Rydberg blockade on a king's graph with vacancies (11 atoms), at detuning Δ = 4

11 atoms sit on a square grid of spacing 1 (dots are empty):
  .  1  2  3
  4  5  6  .
  7  8  .  .
  9 10 11  .
A radius of 1.6 blockades 23 pairs: 1–2, 1–4, 1–5, 1–6, 2–3, 2–5, 2–6, 3–6, 4–5, 4–7, 4–8, 5–6, 5–7, 5–8, 6–8, 7–8, 7–9, 7–10, 8–9, 8–10, 8–11, 9–10, 10–11. No such pair may be doubly excited. In units of half the Rabi frequency, H = −Σ σˣᵢ − Δk on the allowed configurations, where k counts excited atoms and Δ = 4. Bound the lowest energy E₀.

Bounds, including those on Hψ/ψ, ⟨k⟩ and the cliques' levels, are rounded outwards (lower ones down, upper ones up) unless marked ≈. Widths come from the printed bounds.

Keeping the blockade only inside the cliques {1,4,5}, {2,3,6}, {7,8,9,10}, {11} enlarges the space, which can only lower the energy. Each clique is then a superatom whose drive grows as √size, with lowest level −(4 + √(16 + 4×4))/2 > −4.829, −(4 + √(16 + 4×3))/2 > −4.646 and −(4 + √(16 + 4×1))/2 > −4.237, so E₀ ≥ −4.829 − 2×4.646 − 4.237 = −18.358.

Off-diagonal elements are ≤ 0, so E₀ ≥ min Hψ/ψ for any ψ > 0 (Barta). The N(k) configurations with k excitations leave at most F(k) atoms free to be excited. Take ψ = 1.55ᵏ. Then Hψ/ψ (last column) is lowest for an excited set that leaves the most free:
k | N | such a set | its free atoms | F | −k/1.55 − 4k − 1.55F ≥
0 | 1 | {} | {1…11} | 11 | −17.05
1 | 11 | {3} | {1,4,5,7…11} | 8 | −17.05
2 | 32 | {9,11} | {1…6} | 6 | −18.6
3 | 27 | {3,9,11} | {1,4,5} | 3 | −18.59
4 | 6 | {1,3,7,11} | {} | 0 | −18.59
So this ψ gives E₀ ≥ −18.60. From above, ψ = 4.3ᵏ weights the rows by N×18.49ᵏ ≈ 1, 203, 10,940, 170,677, 701,292. The unrounded weights give ⟨k⟩ ≥ 3.781, so E₀ ≤ −(4 + 2/4.3)⟨k⟩ ≤ −16.88.

Now let ψ be any function of k. Barta gives E₀ ≥ −18.58 if every ratio r(k) = ψ(k+1)/ψ(k) has F(k)r(k) ≤ 18.58 − 4k − k/r(k−1). Rounding each down:
  r(0) = 18.58/11 → 1.689
  r(1) = (18.58 − 4 − 1/1.689)/8 → 1.748
  r(2) = (18.58 − 8 − 2/1.748)/6 → 1.572
  r(3) = (18.58 − 12 − 3/1.572)/3 → 1.557
and finally 18.58 − 16 − 4/1.557 ≈ 0.011 ≥ 0. This is a tridiagonal eigenproblem with squared off-diagonals (k+1)F(k) = 11, 16, 18, 12. Rayleigh's upper bound replaces F(k) by its mean (k+1)N(k+1)/N(k), giving 11, 2²×32/11 ≈ 11.6, 3²×27/32 ≈ 7.59, 4²×6/27 ≈ 3.56.

Or each excited atom brings its own factor:
atoms | neighbours | factor | true occupation ≈
3 | 3: {2,6} | 2.01 | 0.67
11 | 11: {8,10} | 3.84 | 0.95
9 | 9: {7,8,10} | 2.59 | 0.90
1 | 1: {2,4,5,6} | 1.58 | 0.21
2 | 2: {1,3,5,6} | 1.31 | 0.12
4 | 4: {1,5,7,8} | 1.85 | 0.55
10 | 10: {7,8,9,11} | 0.22 | 0.0002
6 | 6: {1,2,3,5,8} | 1.31 | 0.12
7 | 7: {4,5,8,9,10} | 1.79 | 0.03
5 | 5: {1,2,4,6,7,8} | 1.24 | 0.14
8 | 8: {4,5,6,7,9,10,11} | 0.21 | <0.0001
Of the 77 configurations, none is worse than the first of these three:
  {3,5,9,11} excited, none free: −16 − 1/2.01 − 1/1.24 − 1/2.59 − 1/3.84 ≥ −17.951
  {4,6,9,11} excited, none free: −16 − 1/1.85 − 1/1.31 − 1/2.59 − 1/3.84 ≥ −17.951
  {2,4,9,11} excited, none free: −16 − 1/1.31 − 1/1.85 − 1/2.59 − 1/3.84 ≥ −17.951
So E₀ ≥ −17.951, against −18.60 with one factor.

Barta's and Rayleigh's bounds, each optimized separately, with parameters counted after symmetry and widths relative to the 1.5012 that driving provably gains below −16:
  ψ(k), from the two tridiagonal eigenvalues (4 parameters): [−18.5730, −16.9010], 111%
  a factor per excited atom (11 parameters): [−17.9493, −17.4344], 34%
  × a function of k (14 parameters): [−17.8881, −17.4353], 30%
  × a factor per free atom (22 parameters): [−17.5620, −17.4966], 4.4%
  × pair factors at distance 2 in the blockade graph (37 parameters): [−17.5553, −17.4970], 3.9%
  eigenvector (all 77 configurations): [−17.5013, −17.5012]

With 37 parameters, the ψ found by minimizing ⟨H⟩ has min Hψ/ψ ≈ −19.48, while Barta's best ψ has ⟨H⟩ ≈ −17.4772.

Eigenvectors also give E₀ ≥ −16.5839 at Δ = 3.75 and −18.4265 at 4.25. By concavity in Δ, the ground state's ⟨k⟩ lies between 4(17.5012 − 16.5839) = 3.6692 and 4(18.4265 − 17.5012) = 3.7012. So a measurement finds one of the 6 maximum independent sets with probability ≥ ⟨k⟩ − 3 ≥ 0.6692 (numerically 0.72).